Consistent marginals for the spin-1 Heisenberg chain with biquadratic exchange

Each site n ∈ ℤ has a spin Sₙ of length 1 (ħ = 1), and

H = Σₙ [Sₙ·Sₙ₊₁ − 2 (Sₙ·Sₙ₊₁)²].

Bound the ground-state energy per site, e, by requiring a cluster's density matrix to look translation invariant.

Gaps and percentages come from the printed, rounded numbers.

On S₁…S₄, sharing each term equally among its copies gives

K = (1/3) (S₁·S₂ + S₂·S₃ + S₃·S₄) − (2/3) [(S₁·S₂)² + (S₂·S₃)² + (S₃·S₄)²],

whose translates add up to H. The lowest sectors of K begin at −7.7972 for total spin 0 (3 multiplets), −6.189 for 1 (6) and −5.652 for 2 (6). The lowest is a root of 3λ³ + 42λ² + 171λ + 202. So e ≥ −7.798 (bounds are verified and rounded outwards). Averaged over translations, the true state has the same reduced density matrix (marginal) on S₁S₂S₃ and S₂S₃S₄, and minimizing ⟨K⟩ under that condition raises the bound to −7.312. To see what matters, each row below requires one more operator to have the same mean on all its copies in the cluster. Each was picked for its gain and simplicity, from up to 13 tried at that step.

operator | copies' means in the previous optimal density matrix | e ≥ | part of the full gain so far
Sₙ·Sₙ₊₁ | −1.89, −0.56, −1.89 | −7.312 | 100%

The multipliers of these conditions add terms that cancel between translates. Rounded, they give the certificate

K′ = S₂·S₃ − 0.7 (S₁·S₂)² − 0.6 (S₂·S₃)² − 0.7 (S₃·S₄)².

For total spin 0, with S₁ + S₂ of length 0, 1 or 2, the matrix is [[−32/5, 13√3/15, −√5/5], [13√3/15, −31/10, 11√15/30], [−√5/5, 11√15/30, −9/2]]. The lowest sectors of K′ begin at −7.321 for total spin 0, −6.576 for 1 and −6.5 for 2. The lowest is a root of 25λ³ + 350λ² + 1453λ + 1688. So e ≥ −7.321. The last row's −7.312 uses the multipliers before rounding, in a separate certificate.

On S₁…S₅, equal shares give −7.148, and equal marginals on S₁…S₄ and S₂…S₅ give −6.983.

operator | copies' means in the previous optimal density matrix | e ≥ | part of the full gain so far
(Sₙ·Sₙ₊₁)² | 3.34, 2.50, 2.50, 3.34 | −6.986 | 98%

Rounded, the multipliers of these conditions give

K″ = 0.25 S₁·S₂ + 0.25 S₂·S₃ + 0.25 S₃·S₄ + 0.25 S₄·S₅ − 0.25 (S₁·S₂)² − 0.75 (S₂·S₃)² − 0.75 (S₃·S₄)² − 0.25 (S₄·S₅)².

The lowest sectors of K″ begin at −6.141 for total spin 0, −6.9874 for 1 and −5.972 for 2. So e ≥ −6.988. The last row's −6.986 uses the multipliers before rounding, and the full −6.983 uses all the conditions, in separate certificates.

Matrix-product states of bond dimension χ give e ≤ −5.987 (χ = 2), −6.664 (χ = 4), −6.721 (χ = 8), −6.748 (χ = 16) and −6.752 (χ = 32). The best product state found has −5.000, so the correlation energy is about 1.752. The table's three lower bounds impose no condition, equal means for the terms of H, and equal marginals. The gap from the third to −6.752 is given relative to the correlation energy.

cluster | states | no condition | terms of H | marginals | gap | time
S₁S₂ | 9 | −10 | −10 | −10 | 185% | 0.2 s
S₁S₂S₃ | 27 | −7.312 | −7.312 | −7.312 | 32% | 0.03 s
S₁…S₄ | 81 | −7.798 | −7.312 | −7.312 | 32% | 0.05 s
S₁…S₅ | 243 | −7.148 | −6.983 | −6.983 | 13% | 0.09 s
S₁…S₆ | 729 | −7.371 | −6.983 | −6.983 | 13% | 0.2 s
S₁…S₇ | 2187 | −7.060 | −6.878 | −6.878 | 7.2% | 3 s

Hence −6.878 ≤ e ≤ −6.752. The lower bound comes from the marginals on S₁…S₇, by a separate certificate that is not printed. On S₁…S₇, operators outside H add nothing to the digits of −6.878.

uncertified mean | optimum on 4 spins | on 7 | trial state
Sₙ·Sₙ₊₁ | −1.360 | −1.248 | −1.209
(Sₙ·Sₙ₊₁)² | 2.976 | 2.815 | 2.771

The optimum has entropy under 0.01 bits on S₁…S₄ but 1.58 on S₁S₂S₃, a drop that no translation-invariant state can have. On S₁…S₇ the drop is 0.53 bits.

With coefficient g on O = (Sₙ·Sₙ₊₁)², equal marginals within S₁…S₆ and freshly optimized trial states with χ ≤ 16 give:

g | e ≥ | e ≤ | product state | gap | ⟨O⟩ at the optimum | in the trial state
−0.5 | −2.758 | −2.658 | −2.000 | 15% | 2.735 | 2.623
−1 | −4.147 | −3.997 | −3.000 | 15% | 2.809 | 2.717
−2 | −6.983 | −6.748 | −5.000 | 13% | 2.853 | 2.770
−3 | −9.844 | −9.525 | −7.000 | 13% | 2.866 | 2.783
−4 | −12.712 | −12.310 | −9.000 | 12% | 2.871 | 2.788